An angle-dependent inverse-square term in three dimensions

(a) In polar coordinates in three dimensions, let K = −∇² − 2/r + V(θ)/r² with V = 2 + 6 cos θ + 10 cos²θ + 6 cos³θ (ħ²/2m = 1). Decide whether K is bounded below on states with L_z = 1, and if so enclose its lowest energy E₀ there.
(b) As in (a), with V = 2 + 10 cos θ + 10 cos²θ + 6 cos³θ.
(c) As in (a), with V = 2 + 16 cos θ + 10 cos²θ + 6 cos³θ.

Bounds are rounded outwards (lower ones down, upper ones up). Gaps and percentages come from the rounded numbers as printed.

(a) Let Λ be the lowest level with L_z = 1 of the angular operator H = L² + V. The radial problem has Λ/r², so by Hardy's inequality K is bounded below in this sector if Λ > −1/4, and not if Λ < −1/4. Writing ψ = f(θ) sin θ e^(iϕ) turns H into −Δ + V on f, where Δf = f″ + 3f′ cot θ, with weight sin³θ, and V gains the constant 2. With c = cos θ ∈ [−1, 1] and the constant 2 included, V = 6c³ + 10c² + 6c + 4.

For real W(θ), integrating ‖f′ + Wf‖² by parts gives H = A†A + U, with A = d/dθ + W and U = V + div W − W², where div W = W′ + 3W cot θ. As A†A ≥ 0, Λ ≥ inf U, and a number lies under U if the difference can be written with no negative term. With W = (bc + a) sin θ, U = b²c⁴ + (2ab + 6)c³ + (a² − b² + 5b + 10)c² + (−2ab + 4a + 6)c − a² − b + 4, and inf U is largest near a = −0.873 and b = −0.470. For W = (−2c/5 − 4/5) sin θ,
  div W = −2c² − 16c/5 + 2/5 and W² = −4c⁴/25 − 16c³/25 − 12c²/25 + 16c/25 + 16/25
  U = 4c⁴/25 + 166c³/25 + 212c²/25 + 54c/25 + 94/25
  U − 18/5 = (c + 1)[(25/4)(c + 4/25)² + c²(4c/25 + 23/100)] ≥ 0
so Λ ≥ 18/5 = 3.6.

Take f = 1 − c, so that f′ = sin θ. Averaging over the normalized measure, ⟨cⁿ⁺²⟩/⟨cⁿ⟩ = (n + 1)/(n + 5) and odd moments vanish, so ⟨c²⟩ = 1/5 and ⟨c⁴⟩ = 3/35. Then
  norm = ⟨c² − 2c + 1⟩ = 1/5 + 1 = 6/5
  kinetic = ⟨−c² + 1⟩ = −1/5 + 1 = 4/5
  potential = ⟨6c⁵ − 2c⁴ − 8c³ + 2c² − 2c + 4⟩ = −6/35 + 2/5 + 4 = 148/35
and Λ ≤ (4/5 + 148/35)/(6/5) = 88/21 < 4.1905.

So K is bounded below in this sector. Its Friedrichs extension has E₀ = −4/(1 + 2√(Λ + 1/4))², which increases with Λ: E₀ ≥ −4/(1 + 2√(77/20))² = −4/(1 + √385/5)² > −0.1650 and E₀ ≤ −4/(1 + 2√(373/84))² < −0.1471.

So −0.1650 ≤ E₀ ≤ −0.1471, a gap of 12% of the binding energy. Numerically (uncertified) E₀ ≈ −0.14750. On the same scale the lower bound misses it by 12%, and the upper by 0.27%.

(b) With c = cos θ ∈ [−1, 1] and the constant 2 included, V = 6c³ + 10c² + 10c + 4.

With W = a sin θ, U = 6c³ + (a² + 10)c² + (4a + 10)c + 4 − a², and inf U is largest near a = −0.997. For W = −sin θ,
  div W = −4c and W² = 1 − c²
  U = 6c³ + 11c² + 6c + 3
  U − 49/25 = 6c³ + 11c² + 6c + 26/25 = (c + 2/5)²(6c + 61/10) + (1/10)(c + 4/5)² ≥ 0
so Λ ≥ 49/25 = 1.96.

Take f = 1 − 5c/3 + 2c²/3, so that f′ = (5/3 − 4c/3) sin θ. Averaging over the normalized measure, ⟨cⁿ⁺²⟩/⟨cⁿ⟩ = (n + 1)/(n + 5) and odd moments vanish, so ⟨c²⟩ = 1/5, ⟨c⁴⟩ = 3/35 and ⟨c⁶⟩ = 1/21. Then
  norm = ⟨4c⁴/9 − 20c³/9 + 37c²/9 − 10c/3 + 1⟩ = 4/105 + 37/45 + 1 = 586/315
  kinetic = ⟨−16c⁴/9 + 40c³/9 − c² − 40c/9 + 25/9⟩ = −16/105 − 1/5 + 25/9 = 764/315
  potential = ⟨8c⁷/3 − 80c⁶/9 + 62c⁵/9 + 2c⁴/3 + 44c³/9 − 62c²/9 − 10c/3 + 4⟩ = −80/189 + 2/35 − 62/45 + 4 = 2132/945
and Λ ≤ (764/315 + 2132/945)/(586/315) = 2212/879 < 2.51650.

So K is bounded below in this sector. Its Friedrichs extension has E₀ = −4/(1 + 2√(Λ + 1/4))², which increases with Λ: E₀ ≥ −4/(1 + 2√(221/100))² = −4/(1 + √221/5)² > −0.25339 and E₀ ≤ −4/(1 + 2√(9727/3516))² < −0.21368.

So −0.25339 ≤ E₀ ≤ −0.21368, a gap of 19% of the binding energy. Numerically (uncertified) E₀ ≈ −0.213972. On the same scale the lower bound misses it by 18%, and the upper by 0.14%.

(c) With c = cos θ ∈ [−1, 1] and the constant 2 included, V = 6c³ + 10c² + 16c + 4.

With W = a sin θ, U = 6c³ + (a² + 10)c² + (4a + 16)c + 4 − a², and inf U is largest near a = −1.74. For W = −(7/4) sin θ,
  div W = −7c and W² = 49/16 − 49c²/16
  U = 6c³ + 209c²/16 + 9c + 15/16
  U + 9/8 = 6c³ + 209c²/16 + 9c + 33/16 = (c + 1/2)²(6c + 129/20) + (49/80)(c + 6/7)² ≥ 0
so Λ ≥ −9/8 = −1.125.

Take f = 1 − 3c + 5c²/2, so that f′ = (3 − 5c) sin θ. Averaging over the normalized measure, ⟨cⁿ⁺²⟩/⟨cⁿ⟩ = (n + 1)/(n + 5) and odd moments vanish, so ⟨c²⟩ = 1/5, ⟨c⁴⟩ = 3/35 and ⟨c⁶⟩ = 1/21. Then
  norm = ⟨25c⁴/4 − 15c³ + 14c² − 6c + 1⟩ = 15/28 + 14/5 + 1 = 607/140
  kinetic = ⟨−25c⁴ + 30c³ + 16c² − 30c + 9⟩ = −15/7 + 16/5 + 9 = 352/35
  potential = ⟨75c⁷/2 − 55c⁶/2 + 34c⁵ − 111c⁴ + 110c³ − 30c² − 8c + 4⟩ = −55/42 − 333/35 − 6 + 4 = −2693/210
and Λ ≤ (352/35 − 2693/210)/(607/140) = −1162/1821 < −0.638.

So −1.125 ≤ Λ ≤ −0.638, a gap of 103% of Λ's distance from the Hardy limit (0.475). Numerically (uncertified) Λ ≈ −0.7251. On the same scale the lower bound misses it by 84%, and the upper by 18%. As Λ < −1/4, K is unbounded below: shrinking a state sends its energy to −∞.